Low levels of the Deutsch potential, bounded by tangent power laws

In the continuum in three dimensions, H = −½∇² + V(r) in atomic units, with V(r) = −(1 − e^(−5r))/r. A level (n,ℓ) has n radial nodes and angular momentum ℓ. Bound (0,0), (0,1), (1,0), (1,2), (2,1) and (3,0), with errors relative to each level's binding energy.

Bounds are rounded outwards (lower ones down, upper ones up). Errors and gaps come from the printed numbers.

Here V′ = 1/r² − (1 + 5r)e^(−5r)/r² is positive, and V″ = (2 + 10r + 25r²)e^(−5r)/r³ − 2/r³. If V is a convex function of h(r), each tangent c + a h lies below V and bounds every level from below, by min–max. Concavity gives upper bounds. Any contact radius t is valid. The tables round the best t, and give the tangent's a and c, the level in the potential a h, and the bound that results. Errors are measured from the middle of the node count's intervals, in the last table.

For h = −1/r, rV″ + 2V′ = 25e^(−5r) is positive, so V is convex in h. Then a = 1 + (−1 − 5t)e^(−5t) and c = −5e^(−5t). The Coulomb levels give E ≥ c − 0.5a²/N², with N = n + ℓ + 1. This is best where t³V′ = t − t(1 + 5t)e^(−5t) equals N².
level | N | t | a | c | level of a h | lower | error
(0,0) | 1 | 1.04 | 0.9658 | −0.0276 | −0.4664 | −0.494 | 13%
(0,1) | 2 | 4 | 1.00000 | −1×10⁻⁸ | −0.125000 | −0.12501 | 0.16%
(1,0) | 2 | 4 | 1.0000 | −1×10⁻⁸ | −0.12500 | −0.1251 | 6.9%
(1,2) | 4 | 16 | 1.0000000 | −9×10⁻³⁵ | −0.031250000 | −0.03125001 | 0.00059%
(2,1) | 4 | 16 | 1.00000 | −9×10⁻³⁵ | −0.0312500 | −0.031251 | 0.094%
(3,0) | 4 | 16 | 1.000 | −9×10⁻³⁵ | −0.03125 | −0.0313 | 3.5%

For h = r², rV″ − V′ = (3/r² + 15/r + 25)e^(−5r) − 3/r² is negative, so V is concave in h. Then a = 0.5/t³ − 0.5(1 + 5t)e^(−5t)/t³ and c = (1.5/t + 2.5)e^(−5t) − 1.5/t. The oscillator gives E ≤ c + M√(0.5a), with M = 4n + 2ℓ + 3. This is best where t³V′ = t − t(1 + 5t)e^(−5t) equals 0.25M².
level | M | t | a | c | level of a h | upper | error
(0,0) | 3 | 2.3 | 0.04109 | −0.6521 | 0.4300 | −0.222 | 49%
(0,1) | 5 | 6.2 | 0.00209795 | −0.241935 | 0.161939 | −0.079 | 37%
(1,0) | 7 | 12.3 | 0.0002687 | −0.1220 | 0.0811 | −0.040 | 66%
(1,2) | 11 | 30 | 0.00001852 | −0.05000 | 0.03347 | −0.0165 | 47%
(2,1) | 13 | 42 | 6.749×10⁻⁶ | −0.03571 | 0.02388 | −0.0118 | 62%
(3,0) | 15 | 56 | 2.847×10⁻⁶ | −0.02679 | 0.01790 | −0.0088 | 71%

For h = r, V″ = (2 + 10r + 25r²)e^(−5r)/r³ − 2/r³ is negative, so V is concave in h. Then a = 1/t² − (1 + 5t)e^(−5t)/t² and c = (2/t + 5)e^(−5t) − 2/t. By scaling, E ≤ c + 0.5ε(2a)^(2/3), where ε is a node-count bound for −∇² + r.
level | ε | t | a | c | level of a h | upper | error
(0,0) | 2.3382 | 1.9 | 0.276791 | −1.05218 | 0.78821 | −0.263 | 40%
(0,1) | 3.3613 | 5.6 | 0.03189 | −0.3571 | 0.2683 | −0.088 | 29%
(1,0) | 4.088 | 10.1 | 0.009803 | −0.1980 | 0.1486 | −0.049 | 58%
(1,2) | 5.6298 | 26 | 0.0014793 | −0.07692 | 0.05801 | −0.0189 | 40%
(2,1) | 6.2077 | 35 | 0.00081633 | −0.05714 | 0.04304 | −0.0141 | 55%
(3,0) | 6.7868 | 46 | 0.00047259 | −0.043478 | 0.032682 | −0.0107 | 65%

A validated node count gives the true levels. They are shown with the gap between the best bounds above and the uncertified mean radius:
level | E between | envelope gap | ⟨r⟩
(0,0) | −0.4377 and −0.4376 | 53% | 1.71
(0,1) | −0.124814 and −0.124813 | 30% | 5.01
(1,0) | −0.11701 and −0.11700 | 65% | 6.41
(1,2) | −0.03124983 and −0.03124982 | 40% | 21.0
(2,1) | −0.0312216 and −0.0312214 | 55% | 23.0
(3,0) | −0.030232 and −0.030231 | 68% | 24.8

Of the five steps between these levels in order of energy, the envelopes prove (0,0) < (0,1) and (1,0) < (1,2). Convexity in −1/r itself (Baumgartner–Grosse–Martin) puts (1,0) above (0,1), (2,1) above (1,2) and (3,0) above (2,1), in fact by 0.0078, 0.000028 and 0.00099.